Rabi model with a Stark term: bounds on ⟨σz⟩

A doublet (σz = ±1, σ₊ = σ₋† = |↑⟩⟨↓|) couples to an untruncated oscillator a. In units of a's quantum,
H = a†a + σz − 0.1σz a†a + 0.8(a + a†)(σ₊ + σ₋).
Enclose ⟨σz⟩ in the lowest of the states that H connects to |0,↓⟩ (no quanta).

Bounds are rounded outwards (lower ones down, upper ones up), and pivots are rounded down. Widths come from the printed numbers.

aσ₊ annihilates |0,↓⟩, and a†σ₊ and a†σ₋ alternately generate |0,↓⟩, |1,↑⟩, |2,↓⟩, |3,↑⟩, |4,↓⟩, …. In this chain d(n) = ⟨n|H|n⟩ and β(n) = ⟨n−1|H|n⟩², counting sites from 0.
|2j,↓⟩: d(2j) = 2j − 1 + 0.1(2j) = 2.2j − 1, β(2j) = 0.64(2j).
|2j+1,↑⟩: d(2j+1) = (2j+1) + 1 − 0.1(2j+1) = 1.8j + 1.9, β(2j+1) = 0.64(2j+1).
Thus d = −1, 1.9, 1.2, 3.7, 3.4, 5.5, 5.6, 7.3, … and β = 0, 0.64, 1.28, 1.92, 2.56, 3.2, 3.84, 4.48, ….

The lowest state is a trial state for H + εσz, whose lowest level therefore obeys E(ε) ≤ E(0) + ε⟨σz⟩. So E(0) is needed from above, and E(±ε) from below. The state ψ = (200, −64, 36, −11, 4, −1) has Σψ² = 45530 and Σdψ² = −40000 + 7782.4 + 1555.2 + 447.7 + 54.4 + 5.5 = −30154.8, and the links subtract 2(12800√0.64 + 2304√1.28 + 396√1.92 + 44√2.56 + 4√3.2) ≥ 26945.8, so ⟨H⟩ ≤ (−30154.8 − 26945.8)/45530 ≤ −1.2541. Its own value of σz, (−40000 + 4096 − 1296 + 121 − 16 + 1)/45530 ≈ −0.815, is no bound.

For ε = 0.05, d(2j) = 2.2j − 1.05 and d(2j+1) = 1.8j + 1.95. For any weight q > 0, a link can lower the energy by at most qψ(n)² + (β/q)ψ(n−1)², by a completed square. So H ≥ diag R, with R(n) = d(n) − q(n) − β(n+1)/q(n+1) and q(0) = 0. The weights q(2j) = 0.8(2j) and q(2j+1) = 0.8(2j+1) give
R(2j) = 2.2j − 1.05 − 0.8(2j) − 0.8 = 0.6j − 1.85,
R(2j+1) = 1.8j + 1.95 − 0.8(2j+1) − 0.8 = 0.2j + 0.35.
Beyond site 5, R(n) ≥ R(6) = −0.05 ≥ x = −1.2955, so there the pivots of H − x, eliminated inwards by p(n) = d(n) − x − β(n+1)/p(n+1), are at least q(n). From q(6) = 4.8, rounding down:
p(5): 6.8455 − 3.84/4.8 → 6.0455
p(4): 4.6455 − 3.2/6.0455 → 4.1161
p(3): 5.0455 − 2.56/4.1161 → 4.4235
p(2): 2.4455 − 1.92/4.4235 → 2.0114
p(1): 3.2455 − 1.28/2.0114 → 2.6091
p(0): 0.2455 − 0.64/2.6091 → 0.0002
All are positive, so E(0.05) ≥ −1.2955.

For ε = −0.05, d(2j) = 2.2j − 0.95 and d(2j+1) = 1.8j + 1.85. The same q gives R(2j) = 0.6j − 1.75 and R(2j+1) = 0.2j + 0.25. Beyond site 5, R(n) ≥ R(6) = 0.05 ≥ x = −1.2138, and from q(6) = 4.8:
p(5): 6.6638 − 3.84/4.8 → 5.8638
p(4): 4.6638 − 3.2/5.8638 → 4.118
p(3): 4.8638 − 2.56/4.118 → 4.2421
p(2): 2.4638 − 1.92/4.2421 → 2.0111
p(1): 3.0638 − 1.28/2.0111 → 2.4273
p(0): 0.2638 − 0.64/2.4273 → 0.0001
So E(−0.05) ≥ −1.2138.

Hence ⟨σz⟩ ≥ (−1.2955 + 1.2541)/0.05 = −0.828 and ⟨σz⟩ ≤ (−1.2541 + 1.2138)/0.05 = −0.806. With more digits in the energies:
last site kept | ε | lower | upper | width/range of σz
2 | ±0.1 | −1.05 | −0.57 | 0.24
2 | ±0.01 | −3.07 | 1.45 | 2.3
2 | ±0.001 | −23.4 | 21.8 | 23
5 | ±0.1 | −0.829 | −0.803 | 0.013
5 | ±0.01 | −0.8205 | −0.8126 | 0.0040
5 | ±0.001 | −0.844 | −0.789 | 0.028
9 | ±0.1 | −0.828 | −0.803 | 0.013
9 | ±0.01 | −0.8178 | −0.8153 | 0.0013
9 | ±0.001 | −0.81667 | −0.81642 | 1.3e-4

The curvature −E″(0) ≈ 0.24 adds about 0.24|ε| to the width at small ε, while errors in the energies are divided by |ε|. From the row with last site 9 and ε = ±0.001, −0.81667 ≤ ⟨σz⟩ ≤ −0.81642.